The monomer–dimer gas on a three-dimensional net with coordination 3, 5 and 6

The infinite net has sites A to E in each cell (r₁,r₂,r₃). The bonds are A–B(0,−1,0), A–D, A–E(−1,0,−1), B–C, B–D, B–D(0,0,−1), B–E(0,1,0), B–E(0,1,−1), C–D(1,0,0), C–E, D–E and their translates, where a bare letter means cell 0. Dimers cover bonds, no two sharing a site, with activity z = 2. Bound the pressure p = lim (ln Z)/N per site.

Bounds are rounded outwards (lower ones down, upper ones up), and the gaps between them come from the printed numbers.

By Heilmann–Lieb the matching polynomial's roots are real, with squares x ≤ 4(6 − 1) = 20. So p is the mean of g(x) = ½ ln(1 + 2x), whose derivatives alternate in sign. By Godsil, ⟨xᵏ⟩ counts closed walks of length 2k on the tree of self-avoiding paths.

From A or C, the paths of 1, 2, … steps number 3, 13, 50, 168, 592, and the closed walks of 2, 4, … steps 3, 3² + 5 + 2×4 = 22, 3³ + 2×3×13 + 5² + 2×4² + 50 = 212, then 2308 and 26852.
From B, the paths of 1, 2, … steps number 6, 20, 68, 248, 860, and the closed walks of 2, 4, … steps 6, 6² + 2×2 + 4×4 = 56, 6³ + 2×6×20 + 2×2² + 4×4² + 68 = 596, then 6796 and 80972.
From D or E, the paths of 1, 2, … steps number 5, 18, 64, 222, 786, and the closed walks of 2, 4, … steps 5, 5² + 2×2 + 2×5 + 4 = 43, 5³ + 2×5×18 + 2×2² + 2×5² + 4² + 64 = 443, then 4987 and 59123.
With three rings of 4 bonds per cell, the mean first departs from that on the tree of all non-reversing paths at k = 4: 4282 − 8×3/5 = 21386/5.

For k = 0, 1, …, the moments mₖ = ⟨xᵏ⟩ begin 1, 22/5, 186/5, 1906/5, 21386/5, 252922/5, 3096114/5, 38838962/5. The means of (20 − x)xᵏ begin 78/5, 254/5, 1814/5, 16734/5, 174798/5, 1962326/5.

A Gauss, Radau or Lobatto rule replaces the spectrum by a few weighted nodes with the same moments up to order K, fixing none, one or both ends of x's range as nodes. The others are the roots of a polynomial that is orthogonal under the weight which vanishes at those ends. The rule integrates a Hermite interpolant of g, whose remainder has one sign, so rules with a node at 0 give lower bounds and the others upper bounds.
K = 1: Lobatto gives (39/50) g(0) + (11/50) g(20), so p ≥ 0.408.
   Gauss gives g(22/5), so p ≤ 1.142.
K = 2: Radau gives (223/465) g(0) + (242/465) g(93/11), so p ≥ 0.750.
   Radau gives 0.9317 g(127/39) + (223/3265) g(20) ≈ 0.9394 + 0.1268, so p ≤ 1.067.
K = 3: Lobatto gives 0.4243 g(0) + 0.5532 g(907/127) + 0.02246 g(20) ≈ 0 + 0.7542 + 0.0417, so p ≥ 0.795.
   Gauss, from the roots of 223x² − 2719x + 3668, gives 0.68635 g(1.5447) + 0.3136 g(10.65) ≈ 0.4833 + 0.4868, so p ≤ 0.971.
K = 4: Radau, from the roots of 131x² − 2071x + 6160, gives (343/1100) g(0) + 0.4763 g(3.973) + 0.21186 g(11.836) ≈ 0 + 0.5218 + 0.3396, so p ≥ 0.861.
   Radau, from the roots of 4811x² − 52781x + 59990, gives 0.6382 g(1.288) + 0.35458 g(9.6832) + 0.007238 g(20) ≈ 0.4066 + 0.5343 + 0.0134, so p ≤ 0.955.
K = 5: Lobatto, from the roots of 59990x² − 877701x + 2316051, gives 0.2873 g(0) + 0.4644 g(3.454) + 0.2460 g(11.18) + 0.002331 g(20) ≈ 0 + 0.480 + 0.388 + 0.004, so p ≥ 0.872.
   Gauss, from the roots of 33614x³ − 655535x² + 3094073x − 2041676, gives 0.5089 g(0.7852) + 0.3387 g(6.160) + 0.15244 g(12.556) ≈ 0.2402 + 0.4385 + 0.2487, so p ≤ 0.928.
K = 6: Radau, from the roots of 510419x³ − 11836328x² + 76738871x − 119509526, gives 0.2309 g(0) + 0.4014 g(2.281) + 0.2536 g(7.878) + 0.1141 g(13.03) ≈ 0 + 0.344 + 0.357 + 0.188, so p ≥ 0.889.
   Radau, from the roots of 8317223x³ − 152326226x² + 657239462x − 382044347, gives 0.47876 g(0.68639) + 0.3412 g(5.533) + 0.17928 g(12.095) + 0.0007512 g(20) ≈ 0.2068 + 0.4249 + 0.2892 + 0.0014, so p ≤ 0.923.

Gaps are relative to the last row's midpoint, p ≈ 0.905, and some odd K are skipped.
K | p ≥ | p ≤ | gap/p
6 | 0.889 | 0.923 | 3.8%
7 | 0.893 | 0.914 | 2.3%
8 | 0.899 | 0.912 | 1.4%
10 | 0.9024 | 0.9073 | 0.54%
12 | 0.9037 | 0.9057 | 0.22%
13 | 0.9038 | 0.9052 | 0.15%
These rules and 13 exact moments took 2 s. The Mayer series begins 22/5 − 186/5 + 7624/15 − 42772/5 ≈ −8079, with growing terms. At K = 8, knowing only x ≤ 40 gives p ≤ 0.913, and having no ceiling p ≤ 0.914, which multiply the gap by 1.1 and 1.2.

The covered share of the sites is ρ = ⟨zx/(1 + zx)⟩. Its derivatives in x alternate too, and the rules without the top node are Padé approximants. These are the first few.
ρ ≤ 22z/(5 + 22z) ≤ 0.8980
ρ ≥ 242z/(55 + 465z) ≥ 0.4913
ρ ≤ (4906z + 18340z²)/(1115 + 13595z + 18340z²) ≤ 0.8181
ρ ≥ (2882z + 21196z²)/(655 + 10355z + 30800z²) ≥ 0.6263
ρ ≤ (739508z + 8169566z² + 10208380z³)/(168070 + 3277675z + 15470365z² + 10208380z³) ≤ 0.7708
K = 13 gives 0.7153 ≤ ρ ≤ 0.7220. The Bethe approximation, which ignores rings, gives p ≈ 0.9040, and that is not excluded by the bounds.